The magnetization curve of the spin-½ Heisenberg bond-alternating chain

Each cell n ∈ ℤ has spins aₙ and bₙ of length ½ (ħ = 1), and

H = H₀ − h Sᶻ_total, with H₀ = Σₙ [aₙ·bₙ + 0.25 bₙ·aₙ₊₁].

Bound M, the ground state's Sᶻ per cell, for h ≥ 0.

Bounds on energies, M and h are rounded outwards (lower ones down, upper ones up). Widths come from the printed bounds.

Let e(h) be the ground-state energy per cell. At h = 0.8, the translates of

K = 0.22 a₁·b₁ + 0.56 a₂·b₂ + 0.22 a₃·b₃ + 0.125 b₁·a₂ + 0.125 b₂·a₃ − 0.2 aᶻ₁ − 0.4 aᶻ₂ − 0.2 aᶻ₃ − 0.2 bᶻ₁ − 0.4 bᶻ₂ − 0.2 bᶻ₃

add up to H. The lowest sectors of K begin at −0.75862 for total Sᶻ = 0 (20 states), −0.757 for 1 (15), −0.727 for 2 (6) and −0.4875 for 3 (1). So e(0.8) ≥ −0.7587.

Below, L ≤ e comes in the same way from clusters of up to nine spins, with the best added operator that cancels between translates. These are separate certificates, which are not printed, and L(0.8) = −0.75626 improves on the bound from K. A matrix-product state with ⟨H₀⟩ ≤ ε and magnetization m (both rounded safely) gives e ≤ U = ε − hm, rounded up. Reversing all spins shows that M ≥ 0 for h > 0. A ground state at h is a trial state at h′, so (h′ − h)M ≤ U(h) − L(h′), and the best h′ on each side gives the last column. A cluster certificate proves M = 1 for h > 1.251.

h | ε | m | U | L | proved M
0 | −0.75625 | 0 | −0.75625 | −0.75626 | within ±0.00002
0.1 | −0.75625 | 0 | −0.75625 | −0.75626 | 0 to 0.00002
0.2 | −0.75625 | 0 | −0.75625 | −0.75626 | 0 to 0.00002
0.3 | −0.75625 | 0 | −0.75625 | −0.75626 | 0 to 0.00002
0.4 | −0.75625 | 0 | −0.75625 | −0.75626 | 0 to 0.00003
0.5 | −0.75625 | 0 | −0.75625 | −0.75626 | 0 to 0.00004
0.6 | −0.75625 | 0 | −0.75625 | −0.75626 | 0 to 0.00005
0.7 | −0.75625 | 0 | −0.75625 | −0.75626 | 0 to 0.00010
0.8 | −0.75625 | 0 | −0.75625 | −0.75626 | 0 to 0.097
0.9 | −0.5731 | 0.211 | −0.763 | −0.7659 | 0.06 to 0.34
1 | −0.4216 | 0.3711 | −0.7927 | −0.7964 | 0.26 to 0.48
1.1 | −0.2702 | 0.5152 | −0.8369 | −0.84 | 0.40 to 0.63
1.2 | −0.0456 | 0.7097 | −0.8972 | −0.8993 | 0.57 to 0.91
1.3 | 0.3125 | 1 | −0.9875 | −0.9875 | 1

The trial energy −0.75625 exceeds L(0.8) by at most 0.00001, so M ≤ 0.00001/(0.8 − h) below 0.8. For 0 < h ≤ 0.6, this keeps M within 0 to 0.00005. The trial state at h = 0 has, averaged over n, ⟨aₙ·bₙ⟩ = −0.743 and ⟨bₙ·aₙ₊₁⟩ = −0.052.

At h = 0.4, the rows 0 and 0.8 give (−0.75626 + 0.75625)/0.4 ≤ M ≤ (−0.75625 + 0.75626)/0.4. That interval depends on the cluster (a run of sites in the order a₁, b₁, a₂, …) as follows. The row a₁…b₃ beats the −0.7587 of K on the same cluster, because K has only simple weights and no other added operator.

best of up to three clusters of each length, by the sum of both L | L(0) | L(0.8) | M(0.4) | width, as a part of saturation | time
a₁b₁a₂ | −0.7632 | −0.801 | 0 to 0.12 | 12% | 0.05 s
a₁…b₂ | −0.7632 | −0.7632 | 0 to 0.018 | 1.8% | 0.06 s
a₁…a₃ | −0.75675 | −0.75677 | 0 to 0.0013 | 0.13% | 0.1 s
a₁…b₃ | −0.75675 | −0.75675 | 0 to 0.0013 | 0.13% | 0.1 s
a₁…a₄ | −0.7563 | −0.7563 | 0 to 0.00013 | 0.013% | 0.2 s
a₁…b₄ | −0.7563 | −0.7563 | 0 to 0.00013 | 0.013% | 0.6 s
first table (up to 9 spins) | −0.75626 | −0.75626 | 0 to 0.00003 | 0.0030% | 4 s

The rounded table can't prove an exactly flat plateau, but it limits how wide one can be. A state of magnetization M has ⟨H₀⟩ ≥ L + hM for every row of the first table. To be a ground state it must lie at or below every trial energy, which is possible only between the fields listed here for chosen values of M.

M | ⟨H₀⟩ ≥ | lowest h | highest h
0 | −0.75626 | 0 | (−0.5731 + 0.75626)/0.211 ≤ 0.87
1/2 | −0.29 | (−0.29 + 0.4216)/(0.5 − 0.3711) ≥ 1.02 | (−0.0456 + 0.29)/(0.7097 − 0.5) ≤ 1.17